Model of an ion on its carrier and first blue sideband with a Kerr term: lowest level of a sector

A doublet (σz = ±1, σ₊ = σ₋† = |↑⟩⟨↓|) couples to an untruncated oscillator a. In units of a's quantum,
H = a†a + 0.25σz + 0.05a†²a² + 1.5(σ₊ + σ₋) + 0.8(a†σ₊ + aσ₋).
Enclose the lowest energy E among the states that H connects to |0,↑⟩ (no quanta).

Bounds are rounded outwards (lower ones down, upper ones up). Gaps, misses and percentage errors come from the printed numbers.

aσ₋ annihilates |0,↑⟩, and σ₋ and a†σ₊ alternately generate |0,↑⟩, |0,↓⟩, |1,↑⟩, |1,↓⟩, |2,↑⟩, …. In this chain d(n) = ⟨n|H|n⟩ and β(n) = ⟨n−1|H|n⟩², counting sites from 0.
|j,↑⟩: d(2j) = 0.05j² + 0.95j + 0.25, β(2j) = 0.64j.
|j,↓⟩: d(2j+1) = 0.05j² + 0.95j − 0.25, β(2j+1) = 2.25.
Thus d = 0.25, −0.25, 1.25, 0.75, 2.35, 1.85, 3.55, 3.05, … and β = 0, 2.25, 0.64, 2.25, 1.28, 2.25, 1.92, 2.25, ….

For any weight q > 0, a link can lower the energy by at most qψ(n)² + (β/q)ψ(n−1)², by a completed square. So H ≥ diag R, with R(n) = d(n) − q(n) − β(n+1)/q(n+1) and q(0) = 0. The weights q(2j) = j and q(2j+1) = 1 give
R(2j) = 0.05j² + 0.95j + 0.25 − j − 2.25 = 0.05j² − 0.05j − 2,
R(2j+1) = 0.05j² + 0.95j − 0.25 − 1 − 0.64 = 0.05j² + 0.95j − 1.89.
So R = −2, −1.89, −2, −0.89, −1.9, … and E ≥ R(0) = −2.

Now keep sites 0 to 6 exact. For the tail, q(2j) = 1.25j and q(2j+1) = 3 give
R(2j) = 0.05j² + 0.95j + 0.25 − 1.25j − 0.75 = 0.05j² − 0.3j − 0.5,
R(2j+1) = 0.05j² + 0.95j − 0.25 − 3 − 0.512 = 0.05j² + 0.95j − 3.762.
Beyond site 6, R(n) ≥ R(8) = −0.9 ≥ x = −1.727, so there the pivots of H − x, eliminated inwards by p(n) = d(n) − x − β(n+1)/p(n+1), are at least q(n). From q(7) = 3, rounding down:
p(6): 5.277 − 2.25/3 → 4.527
p(5): 3.577 − 1.92/4.527 → 3.152
p(4): 4.077 − 2.25/3.152 → 3.363
p(3): 2.477 − 1.28/3.363 → 2.096
p(2): 2.977 − 2.25/2.096 → 1.903
p(1): 1.477 − 0.64/1.903 → 1.14
p(0): 1.977 − 2.25/1.14 → 0.003
All are positive, so E ≥ −1.727. The state ψ = (15, −20, 8, −6, 2, −1) has Σψ² = 730 and Σdψ² = 56.25 − 100 + 80 + 27 + 9.4 + 1.85 = 74.5, and the links subtract 2(300√2.25 + 160√0.64 + 48√2.25 + 12√1.28 + 2√2.25) ≥ 1333.15, so ⟨H⟩ ≤ (74.5 − 1333.15)/730 ≤ −1.724.

The coupling lowers the level by S = d(1) − E ≈ 1.48. Each row is a separate certificate, whose pivots keep more digits than the worked ones.
last site kept | lower (pivots) | upper (chain cut there) | gap/S | time
1 | −2.77 (tail) | −1.52 | 0.84 | 2 ms
2 | −2.77 (tail) | −1.65 | 0.76 | 3 ms
4 | −1.7258 | −1.7223 | 0.0024 | 6 ms
5 | −1.72565 | −1.72507 | 3.9e-4 | 3 ms
7 | −1.7255032 | −1.7254972 | 4.1e-6 | 3 ms
9 | −1.725501886 | −1.725501857 | 2.0e-8 | 3 ms
(tail): set by the least R further out.

The bound −2 misses by 19% of S, of which 43% is ⟨R⟩ − R(0) and 57% the dropped squares. Uncertified, ⟨a†a⟩ ≈ 0.158 and ⟨σz⟩ ≈ −0.177.

Second-order perturbation theory about site 1 gives −0.25 − 2.25/0.5 − 0.64/1.5 ≈ −5.177, which is too low by 233% of S.

With the couplings scaled by λ, new round weights, and the miss and S taken from each row's upper bound:
λ | bound from the least R | E | its miss/S
0.25 | −0.5000 | [−0.4703, −0.4702] | 14%
0.5 | −0.9100 | [−0.8528, −0.8527] | 9.5%
1.5 | −3.190 | [−2.686, −2.685] | 21%
2 | −4.700 | [−3.721, −3.720] | 28%
3 | −7.86 | [−6.00, −5.99] | 33%